Exactly solvable pieces for the mixed-spin (3/2, 1/2) Heisenberg model on a modulated hyperkagome lattice, J = (1/4, 1/2, 1)

Spins 3/2 (A sites) and 1/2 (B sites) sit on an infinite hyperkagome lattice with a periodic pattern of couplings. Its 3D cell has six sites (A1 to A3, B1 to B3), and B1(0,0,1) is B1 shifted by (0,0,1) cells. Each cell's twelve bonds form three symmetry classes:
class 1, J₁ = 1/4: A1–A2, A1–A3, A2–A3 (making triangles)
class 2, J₂ = 1/2: A1–B1(0,0,1), A1–B3, A2–B1, A2–B2, A3–B2(0,−1,0), A3–B3(1,0,0) (making chains)
class 3, J₃ = 1: B1–B2, B1–B3(0,0,−1), B2–B3(1,1,0) (making chains)
H = Σ J Sᵢ·Sⱼ counts each bond once, with ħ = 1. Bound the ground-state energy per site, e.

Decimal bounds are rounded outwards (lower ones down, upper ones up). Gaps and percentages come from the printed numbers.

Let cₖ be the mean of ⟨S·S⟩ over class k. The classes have 1/2, 1 and 1/2 bonds per site, so e = (1/8)c₁ + (1/2)c₂ + (1/2)c₃. An operator inequality on a small piece, averaged over its symmetry copies, constrains c₁, c₂ and c₃ in any state. Minimizing e under such constraints gives a lower bound. A piece's sites are numbered as listed, and a sum of spins shares its letter with its quantum number.

Single bonds allow −15/4 ≤ c₁ ≤ 9/4 for spins 3/2 and 3/2, −5/4 ≤ c₂ ≤ 3/4 for spins 1/2 and 3/2 and −3/4 ≤ c₃ ≤ 1/4 for spins 1/2 and 1/2, so e ≥ −47/32, with the optimum c = (−15/4, −5/4, −3/4).

Stars.
(a) On the three-arm star {B1, B2, B3(0,0,−1), A2}, K = S₂+S₃+S₄ and T = S₁+K give S₁·K = (1/2)T(T+1) − (1/2)K(K+1) − 3/8, with minimum −7/4 at (K, T) = (5/2, 2) (next −5/4 at (3/2, 1), then −3/4 at (1/2, 0)). Its bonds 1–4 (class 2) and 1–2, 1–3 (class 3) give c₂ + 2c₃ ≥ −7/4, which the last optimum's −11/4 violates.
(b) On the four-arm star {A1, B3, B1(0,0,1), A2, A3}, K = S₂+S₃+S₄+S₅ and T = S₁+K give S₁·K = (1/2)T(T+1) − (1/2)K(K+1) − 15/8, with minimum −15/2 at (K, T) = (4, 5/2) (next −6 at (3, 3/2), then −9/2 at (2, 1/2)). Its bonds 1–4, 1–5 (class 1) and 1–2, 1–3 (class 2) give 2c₁ + 2c₂ ≥ −15/2, which the last optimum's −10 violates.
(c) On the four-arm star {B1, B2, B3(0,0,−1), A2, A1(0,0,−1)}, K = S₂+S₃+S₄+S₅ and T = S₁+K give S₁·K = (1/2)T(T+1) − (1/2)K(K+1) − 3/8, with minimum −5/2 at (K, T) = (4, 7/2) (next −2 at (3, 5/2), then −3/2 at (2, 3/2)). Its bonds 1–4, 1–5 (class 2) and 1–2, 1–3 (class 3) give 2c₂ + 2c₃ ≥ −5/2, which the last optimum's −4 violates.
By (a), (b) and (c), e = (1/8)(c₂ + 2c₃) + (1/16)(2c₁ + 2c₂) + (1/8)(2c₂ + 2c₃) ≥ −7/32 − 15/32 − 5/16 = −1, now at c = (−3, −3/4, −1/2).

Simplices.
(d) On the triangle {A1, A2, A3}, T = S₁+S₂+S₃ gives S₁·S₂ + S₁·S₃ + S₂·S₃ = (1/2)T(T+1) − 45/8, with minimum −21/4 at T = 1/2 (next −15/4 at 3/2, then −5/4 at 5/2). Its three bonds of class 1 give 3c₁ ≥ −21/4, which the last optimum's −9 violates.
By (c) and (d), e = (1/4)(2c₂ + 2c₃) + (1/24)(3c₁) ≥ −5/8 − 7/32 = −27/32, now at c = (−7/4, −1, −1/4).

Pieces with weighted inner bonds.
(e) On the triangle {A1, B3, B1(0,0,1)}, K = S₂+S₃ and T = S₁+K give 2S₁·K + 5S₂·S₃ = T(T+1) + (3/2)K(K+1) − 15/2, with minimum −15/4 at (K, T) = (0, 3/2) and (1, 1/2) (next −3/4 at (1, 3/2), then 17/4 at (1, 5/2)). Its bonds 1–2, 1–3 (class 2) and 2–3 (class 3), counted with their weights, give 4c₂ + 5c₃ ≥ −15/4, which the last optimum's −21/4 violates.
(f) On the bow tie {B1, B2, A2, B3(0,0,−1), A1(0,0,−1)}, K = S₂+S₃, L = S₄+S₅, M = K+L and T = S₁+M give 4S₁·M + S₄·S₅ + S₂·S₃ = 2T(T+1) − 2M(M+1) + (1/2)L(L+1) + (1/2)K(K+1) − 6, with minimum −17/2 at (K, L, M, T) = (1, 1, 2, 3/2), (1, 2, 3, 5/2) and (2, 2, 4, 7/2) (next −13/2), up to swapping like groups of sites. Its bonds 1–3, 1–5, 2–3, 4–5 (class 2) and 1–2, 1–4 (class 3), counted with their weights, give 10c₂ + 8c₃ ≥ −17/2, which the last optimum's −12 violates.
(g) On the bow tie {A1, A2, A3, B3, B1(0,0,1)}, K = S₂+S₃, L = S₄+S₅, M = K+L and T = S₁+M give 4S₁·M + 6S₄·S₅ + 3S₂·S₃ = 2T(T+1) − 2M(M+1) + 3L(L+1) + (3/2)K(K+1) − 93/4, with minimum −99/4 at (K, L, M, T) = (1, 1, 2, 1/2), (2, 0, 2, 1/2) and (2, 1, 3, 3/2) (next −91/4 at (1, 0, 1, 1/2)). Its bonds 1–2, 1–3, 2–3 (class 1), 1–4, 1–5 (class 2) and 4–5 (class 3), counted with their weights, give 11c₁ + 8c₂ + 6c₃ ≥ −99/4, which the last optimum's −115/4 violates.
By (e), (f) and (g), e = (23/396)(4c₂ + 5c₃) + (7/396)(10c₂ + 8c₃) + (1/88)(11c₁ + 8c₂ + 6c₃) ≥ −115/528 − 119/792 − 9/32 = −187/288, now at c = (−59/36, −25/36, −7/36).

Trial states give upper bounds.
Point the spins in a plane, with A1 at 0°, A2 at 120°, A3 at 240°, B1 at 255°, B2 at 345°, B3 at 135°, and turn them by 240°, 240° and 330° per cell along the three axes. Then c₁ = (9/4)cos 120°, c₂ = (3/4)cos 135° and c₃ = (1/4)cos 90°, so e ≤ −0.4057.
Put A3, B1, B2 and B3 down and A1 and A2 up, reversing with each step along the first or second axis. Then 2 of 3, 6 of 6 and 0 of 3 bonds are antiparallel, so c = (−3/4, −3/4, 1/4) and e ≤ −11/32 = −0.34375.
On each antiparallel bond of class 2, with i up and j down, now apply exp(−2iθ SˣᵢSʸⱼ), and write s = sin θ, u = cos θ. These gates commute, and a partner of spin S shortens a site's mean spin by u^(2S). Summing 2S over a site's partners gives m = 2 (A1, A2, A3) and 6 (B1, B2, B3). With g = uᵐ⁻¹, a gated bond's ⟨S·S⟩ is multiplied by gᵢgⱼ + s(gᵢ + gⱼ), and any other's by u^(2S) for each partner that its ends don't share:
  c₁ = −(3/4)u⁴
  c₂ = −(3/4)u⁶ − (3/4)su − (3/4)su⁵
  c₃ = (1/4)u⁶
At s = 0.3, c ≈ (−0.6211, −0.9576, 0.1884) and e ≤ −0.4622.
Or isolate the bond {B3, A1}, the bond {A2, A3} and the bond {B1, B2}, repeated in every cell. Rotation-averaged ground states make all other bonds vanish. So e ≤ (−5/8 − 15/16 − 3/4)/6 = −37/96 < −0.3854.

Each row keeps the pieces above it, except in the last column. Gaps run from the exact fractions above to the −0.4622 of the gated state, relative to its magnitude.
pieces added | inequalities kept for these pieces (the strongest for each left side) | e ≥ | gap | e ≥ from these and single bonds
single bonds | 6 | −1.4688 | 218% | −1.4688
stars | 9 | −1.0000 | 116% | −1.0000
simplices | 2 | −0.8438 | 83% | −0.9688
pieces with weighted inner bonds | 34 | −0.6494 | 40% | −0.6494
The last column also rests on:
  2c₂ + c₃ ≥ −9/4, from equal weights on the triangle {B1, B2, A2}
  for simplices, e = (1/4)c₃ + (1/4)(2c₂ + c₃) + (1/24)(3c₁) ≥ −3/16 − 9/16 − 7/32 = −31/32
Of the inequalities kept in all rows together, 37 aren't printed above, as no bound in the table needs them.

So −0.6494 ≤ e ≤ −0.4622. The gated state leaves slack 0.8616 in (e), 0.4312 in (f) and 11.3875 in (g). Multiplied by 23/396, 7/396 and 1/88, that is 27%, 4% and 69% of the gap of 0.1872. With e ≤ −0.4622, single bonds and the lettered inequalities force −1.750 ≤ c₁ ≤ −0.142; −1.050 ≤ c₂ ≤ 0.264.

Varying J₂ alone also uses:
  2c₂ ≥ −2, from equal weights on the two-arm star {B1, A2, A1(0,0,−1)}
  2c₃ ≥ −1, from equal weights on the two-arm star {B1, B2, B3(0,0,−1)}
  3c₁ + 2c₂ + 2c₃ ≥ −27/4, from weights 2 (4–5) and 1 (1–2, 1–3, 1–4, 1–5, 2–3) on the bow tie {A1, A2, A3, B3, B1(0,0,1)}
The bound is then a broken line:
J₂ | optimal c | e ≥
0 to 1/12 | (−7/4, −1/4, −1/2) | −15/32 − (1/4)J₂
1/12 to 5/12 | (−41/24, −5/16, −1/2) | −89/192 − (5/16)J₂
5/12 to 24/55 | (−87/52, −15/26, −15/52) | −147/416 − (15/26)J₂
24/55 to 111/176 | (−59/36, −25/36, −7/36) | −29/96 − (25/36)J₂
111/176 to 2 | (−13/8, −1, 3/16) | −7/64 − J₂